Casimir bounds for Fe₇Cr₃ as a trivalent cage of 3 triangles, 3 pentagons and 1 hexagon

Sites 1, 2, 3, 5, 7, 8, 10 are Fe³⁺ (s = 5/2); sites 4, 6, 9 are Cr³⁺ (s = 3/2). H = Σ J Sᵢ·Sⱼ over 15 bonds (model values, cm⁻¹):
J = 60 on 1–7, 2–3, 8–10
J = 50 on 1–2, 3–10, 7–8
J = 12 on 1–6, 2–4, 3–4, 6–7, 8–9, 9–10
J = 10 on 4–5, 5–6, 5–9
Bound E₀, the lowest of its 1.8×10⁷ energies, by splitting H into solvable pieces.

Bounds are rounded outwards (lower ones down, upper ones up). Gaps, the slack and its shares come from the printed numbers.

If H is a sum of pieces, E₀ is at least the sum of their lowest eigenvalues. S(A) sums the spins on the sites A, so S(A)² = Σ s(s+1) + 2Σ Sᵢ·Sⱼ. Two such spins of sizes a and b, coupled to c (written a ⊗ b → c), have S(A)·S(B) = [c(c+1) − a(a+1) − b(b+1)]/2. Images are under the 6 symmetries generated by (1 2)(3 7)(4 6)(8 10) and (1 3 8)(2 10 7)(4 9 6).

Minimizing each bond, E₀ ≥ −3×50×(5/2)×(5/2 + 1) − 6×12×(3/2)×(5/2 + 1) − 3×60×(5/2)×(5/2 + 1) − 3×10×(3/2)×(5/2 + 1) = −3423. That would need S₁·S(2,6,7) = −2×8.75 − 5.25 = −22.75, below its minimum −18.75.

A star is a site with some of its neighbours. A linear program shares the couplings among stars:
  7 S₁·S(2,6,7) ≥ −7×(5/2)×(13/2 + 1) = −131.25; likewise S₂·S(1,3,4), S₃·S(2,4,10), S₇·S(1,6,8), S₈·S(7,9,10) and S₁₀·S(3,8,9)
  10 S₅·S(4,6,9) ≥ −10×(5/2)×(9/2 + 1) = −137.5
  18 S₁·S(2,7) ≥ −18×(5/2)×(5 + 1) = −270; likewise S₂·S(1,3), S₃·S(2,10), S₇·S(1,8), S₈·S(7,10) and S₁₀·S(3,8)
  5 S₁·S(6,7) ≥ −5×(5/2)×(4 + 1) = −62.5; likewise S₂·S(3,4), S₃·S(2,4), S₇·S(1,6), S₈·S(9,10) and S₁₀·S(8,9)
Pairs in several pieces get their full J: 2×18 + 2×7 = 50 on 1–2; 7 + 5 = 12 on 1–6; 2×18 + 2×7 + 2×5 = 60 on 1–7 (and pairs equivalent by symmetry). So E₀ ≥ −6×131.25 − 137.5 − 6×270 − 6×62.5 = −2920. No weights do better: ⟨Sᵢ·Sⱼ⟩ = −6.25 on 1–2, 3–10, 7–8; −3.75 on 1–6, 2–4, 3–4, 6–7, 8–9, 9–10; −8.75 on 1–7, 2–3, 8–10; −55/12 on 4–5, 5–6, 5–9 obeys all such inequalities at this energy. But it makes S(1,6,7)² = 21.25 + 2×(−2×3.75 − 8.75) = −11.25, below its minimum 0.75.

Adding triangles:
  10 S₅·S(4,6,9) ≥ −10×(5/2)×(9/2 + 1) = −137.5
  24 S₁·S(2,7) ≥ −24×(5/2)×(5 + 1) = −360; likewise S₂·S(1,3), S₃·S(2,10), S₇·S(1,8), S₈·S(7,10) and S₁₀·S(3,8)
  6 S(1,6,7)² ≥ 6×(1/2)×(3/2) = 4.5; likewise S(2,3,4)² and S(8,9,10)²
  2 S₁·S₂ ≥ −2×(5/2)×(5/2 + 1) = −17.5; likewise S₃·S₁₀ and S₇·S₈
Pairs in several pieces get their full J: 2×24 + 2 = 50 on 1–2; 2×24 + 12 = 60 on 1–7 (and pairs equivalent by symmetry). Subtract the squares' s(s+1) terms, 36×8.75 + 18×3.75 = 382.5. So E₀ ≥ −137.5 − 6×360 + 3×4.5 − 3×17.5 − 382.5 = −2719.

S(A)², S(B)² and S(A)·S(B) commute, so mixed pieces are solvable too, bonded or not:
  4.8 S(4,6,9)·S(1,2,3,7,8,10) + 13.3 S(1,2,3,7,8,10)² is least at 9/2 ⊗ 0 → 9/2: 4.8×0 + 13.3×0 = 0
  −1.4 S₄·S(1,7,8,10) + 1.1 S(1,7,8,10)² is least at 3/2 ⊗ 0 → 3/2: −1.4×0 + 1.1×0 = 0 [3 images]
  −3.4 S(4,6)·S(8,9,10) + 0.3 S(4,6)² + 3.4 S(8,9,10)² is least at 2 ⊗ 1/2 → 5/2: −3.4×1 + 0.3×6 + 3.4×0.75 = 0.95 [3 images]
  −14.4 S₁·S(3,8,10) + 5.3 S(3,8,10)² is least at 5/2 ⊗ 5/2 → 5: −14.4×6.25 + 5.3×8.75 = −43.625 [6 images]
  10 S₅·S(4,6,9) + 3.1 S(4,6,9)² is least at 5/2 ⊗ 7/2 → 1: 10×(−11.25) + 3.1×15.75 = −63.675
  0.4 S₄·S(2,3) + 0.5 S(2,3)² is least at 3/2 ⊗ 1 → 1/2: 0.4×(−2.5) + 0.5×2 = 0 [3 images]
  −10.6 S₁·S₃ ≥ −10.6×(5/2)×(5/2) = −66.25; likewise S₁·S₈, S₂·S₇, S₂·S₁₀, S₃·S₈ and S₇·S₁₀
Pairs in several pieces get their full J: 26.6 + 2×10.6 + 2.2 = 50 on 1–2; 26.6 + 10.6 + 2.2 − 10.6 − 2×14.4 = 0 on 1–3; 4.8 − 1.4 − 3.4 = 0 on 1–4, 1–9; 6.8 + 4.8 + 0.4 = 12 on 1–6; 26.6 + 2×10.6 + 6.8 + 2×2.2 + 1 = 60 on 1–7; 26.6 + 2.2 − 2×14.4 = 0 on 1–10; 6.2 + 0.6 − 2×3.4 = 0 on 4–6 (and pairs equivalent by symmetry). Subtract the squares' s(s+1) terms, 21.3×3.75 + 211.8×8.75 = 1933.125. So E₀ ≥ 3×0.95 − 6×43.625 − 63.675 − 6×66.25 − 1933.125 = −2653.2.

Any state's mean energy bounds E₀ from above. A collinear state with 2, 5, 7, 10 down frustrates 1–6, 3–4, 8–9 and gives −3×375 − 3×312.5 − 3×45 − 3×37.5 + 3×45 = −2175. In a coupled state Sᵢ acts as gᵢS(A) (projection theorem), with g = 1 at first. Joining A to B adds the energy K times the product S(A)·S(B), where K = Σ J gᵢgⱼ over the bonds between them:
  Align S(1,8) to 5: g = 1/2.
  Align S(2,10) to 5: g = 1/2.
  Align S(4,6,9) to 9/2: g = 1/3.
  S(2,10) with S₃, 5 ⊗ 5/2 → 5/2: product (8.75 − 30 − 8.75)/2 = −15, K = 60×(1/2) + 50×(1/2) = 55, energy −825; g scales by (30 − 15)/8.75 = 12/7 and −5/7.
  S(2,3,10) with S₇, 5/2 ⊗ 5/2 → 5: product (30 − 8.75 − 8.75)/2 = 6.25, K = 0, energy 0; g scales by 1/2 and 1/2.
  S(1,8) with S(2,3,7,10), 5 ⊗ 5 → 0: product (0 − 30 − 30)/2 = −30, K = 50×(3/7)×(1/2) + 60×(1/2)×(1/2) + 50×(1/2)×(1/2) + 60×(3/7)×(1/2) = 715/14, energy −10725/7.
  S(4,6,9) with S₅, 9/2 ⊗ 5/2 → 2: product (6 − 24.75 − 8.75)/2 = −13.75, K = 3×10×(1/3) = 10, energy −137.5.
So E₀ ≤ −825 − 10725/7 − 137.5 = −34925/14, with S = 2 carried by S(4,5,6,9).

method | certified E₀ | relative gap to −2558.0
15 bonds | ≥ −3423.0 | 34%
+ 40 stars | ≥ −2920.0 | 14%
+ 3 triangles | ≥ −2719.0 | 6.3%
23 pieces as above | ≥ −2653.2 | 3.7%
best mixed pieces found (0.3 s) | ≥ −2651.6 | 3.7%
SDP, ⟨O†O⟩ ≥ 0 for O linear in the spins (10 moments, <0.1 s) | ≥ −3066.8 | 20%
SDP, O quadratic (200 moments, 0.1 s) | ≥ −2564.4 | 0.25%
collinear | ≤ −2175.0 | 15%
coupled | ≤ −2494.6 | 2.5%
matrix-product state (80 multiplets kept, S = 2, 3 s) | ≤ −2558.0 | 0

Uncertified ⟨Sᵢ·Sⱼ⟩, averaged over images, in the matrix-product state (coupled state in brackets): −7.16 (−7.14) on 1–2, −0.05 (0.00) on 1–6, −7.47 (−7.14) on 1–7, −4.58 (−4.58) on 4–5. The last split's slack, −2558 + 2653.2 = 95.2, divides among its pieces by how far their means in that state (from unrounded correlations) exceed their minima:
piece | mean | minimum | share with images
−14.4 S₁·S(3,8,10) + 5.3 S(3,8,10)² | −38.4 | −43.625 | 33%
−10.6 S₁·S₃ | −62.06 | −66.25 | 26%
−3.4 S(4,6)·S(8,9,10) + 0.3 S(4,6)² + 3.4 S(8,9,10)² | 8.8 | 0.95 | 25%
−1.4 S₄·S(1,7,8,10) + 1.1 S(1,7,8,10)² | 2.7 | 0 | 9%
0.4 S₄·S(2,3) + 0.5 S(2,3)² | 1.2 | 0 | 4%
10 S₅·S(4,6,9) + 3.1 S(4,6,9)² | −60.8 | −63.675 | 3%
4.8 S(4,6,9)·S(1,2,3,7,8,10) + 13.3 S(1,2,3,7,8,10)² | 0.24 | 0 | <0.5%